Three strictly correlated electrons in a dot of 15 squares

In the continuous plane, the density ρ is constant on unit squares, listed with their lowest corners: A (1,0) 0.1, B (2,0) 0.1, C (3,0) 0.1, D (0,1) 0.1, E (1,1) 0.1, F (2,1) 0.1, G (3,1) 0.1, H (0,2) 0.2, J (1,2) 0.3, K (2,2) 0.2, L (3,2) 0.1, M (0,3) 0.3, P (1,3) 0.6, Q (2,3) 0.3, R (1,4) 0.3. Pairs at distance d repel with w = 1/d. V is the least mean repulsion of any plan, a joint distribution of the 3 positions with density ρ.

Bounds on V are rounded outwards (lower ones down, upper ones up). Gaps come from the printed numbers.

With ∫rρ = (5.2, 8.3) and ∫r²ρ = 38.60, the mean d² of a pair is at most (38.60 − 95.93/3) ≈ 6.62, which would need a fixed centre of mass. As w is falling and convex in d², V ≥ 1.165.

A plan on cell centres becomes a continuous one, with the same distances, when all particles slide together across their cells. This one gives V ≤ 1.557:
probability | cells | d² | repulsion, rounded
0.1 | AKP | 5, 9, 2 | 0.447 + 0.333 + 0.707 = 1.487
0.1 | BMQ | 13, 9, 4 | 0.277 + 0.333 + 0.500 = 1.110
0.1 | CJR | 8, 20, 4 | 0.354 + 0.224 + 0.500 = 1.078
0.1 | DKP | 5, 5, 2 | 0.447 + 0.447 + 0.707 = 1.601
0.1 | EPR | 4, 9, 1 | 0.500 + 0.333 + 1.000 = 1.833
0.1 | FPR | 5, 10, 1 | 0.447 + 0.316 + 1.000 = 1.763
0.1 | GHP | 10, 8, 2 | 0.316 + 0.354 + 0.707 = 1.377
0.1 | HLP | 9, 2, 5 | 0.333 + 0.707 + 0.447 = 1.487
0.2 | JMQ | 2, 2, 4 | 0.707 + 0.707 + 0.500 = 1.914

For a lower bound, take any plan and round each coordinate up or down at random, independently and without bias, to a mesh of spacing h. That adds a variance of h²/6 on average, so if w″ ≤ κ the repulsion rises by at most κh²/6 for each pair and axis, or κh² in all. Lowering 1/d to (3c² − d²)/(2c³) for d < c makes κ = 2/c³. Whatever the plan, each cell's weight goes equally to its corners, giving node occupations m. So for any potential u on the nodes, the rounded plan costs at least the mesh bound, Σmu + min(repulsion − Σu), minimized over all their configurations. For h = 1 and c = 2.3, with an optimal u rounded:
y = 0, x = 1, 2, 3, 4: m = 0.025, 0.05, 0.05, 0.025; u = 0.105, 0.115, 0.079, 0
y = 1, x = 0, 1, 2, 3, 4: m = 0.025, 0.075, 0.1, 0.1, 0.05; u = 0.196, 0.317, 0.343, 0.233, 0.118
y = 2, x = 0, 1, 2, 3, 4: m = 0.075, 0.175, 0.175, 0.125, 0.05; u = 0.365, 0.565, 0.58, 0.419, 0.199
y = 3, x = 0, 1, 2, 3, 4: m = 0.125, 0.35, 0.35, 0.15, 0.025; u = 0.441, 0.658, 0.697, 0.482, 0.221
y = 4, x = 0, 1, 2, 3: m = 0.075, 0.3, 0.3, 0.075; u = 0.365, 0.564, 0.579, 0.419
y = 5, x = 1, 2: m = 0.075, 0.075; u = 0.317, 0.343
Rounded down, Σmu is 1.4529 and the minimum is −0.2311, with particles at (4, 1), (1, 3) and (2, 3).

Finer meshes, with upper bounds from sliding plans across cells of side h (the best of which stands for V in gap/V), give
h | nodes | c | mesh bound | κh², rounded up | V ≥ | V ≤ | gap/V | time
1 | 25 | 2.3 | 1.221 | 0.165 | 1.056 | 1.557 | 36% | 0.02 s
1/2 | 79 | 1.9 | 1.311 | 0.073 | 1.238 | 1.405 | 12% | 0.08 s
1/3 | 163 | 1.8 | 1.334 | 0.039 | 1.295 | 1.389 | 6.8% | 0.6 s
1/4 | 277 | 1.7 | 1.349 | 0.026 | 1.323 | 1.384 | 4.4% | 3 s

Averages over the finest plan (uncertified):
one electron in | the others' centre | nearest neighbour
A, around (1.5, 0.5) | (1.6, 3.4) | 2.7
B, around (2.5, 0.5) | (1.4, 3.5) | 2.8
C, around (3.5, 0.5) | (1.5, 3.3) | 2.9
D, around (0.5, 1.5) | (2.0, 3.2) | 2.2
E, around (1.5, 1.5) | (1.7, 3.6) | 2.0
F, around (2.5, 1.5) | (1.3, 3.7) | 2.1
G, around (3.5, 1.5) | (1.3, 3.2) | 2.6
H, around (0.5, 2.5) | (2.3, 3.0) | 1.8
J, around (1.5, 2.5) | (2.1, 2.9) | 1.6
K, around (2.5, 2.5) | (1.1, 3.2) | 1.7
L, around (3.5, 2.5) | (1.1, 2.9) | 2.3
M, around (0.5, 3.5) | (2.1, 2.4) | 1.7
P, around (1.5, 3.5) | (1.9, 2.4) | 1.7
Q, around (2.5, 3.5) | (1.2, 2.4) | 1.7
R, around (1.5, 4.5) | (1.9, 2.2) | 1.7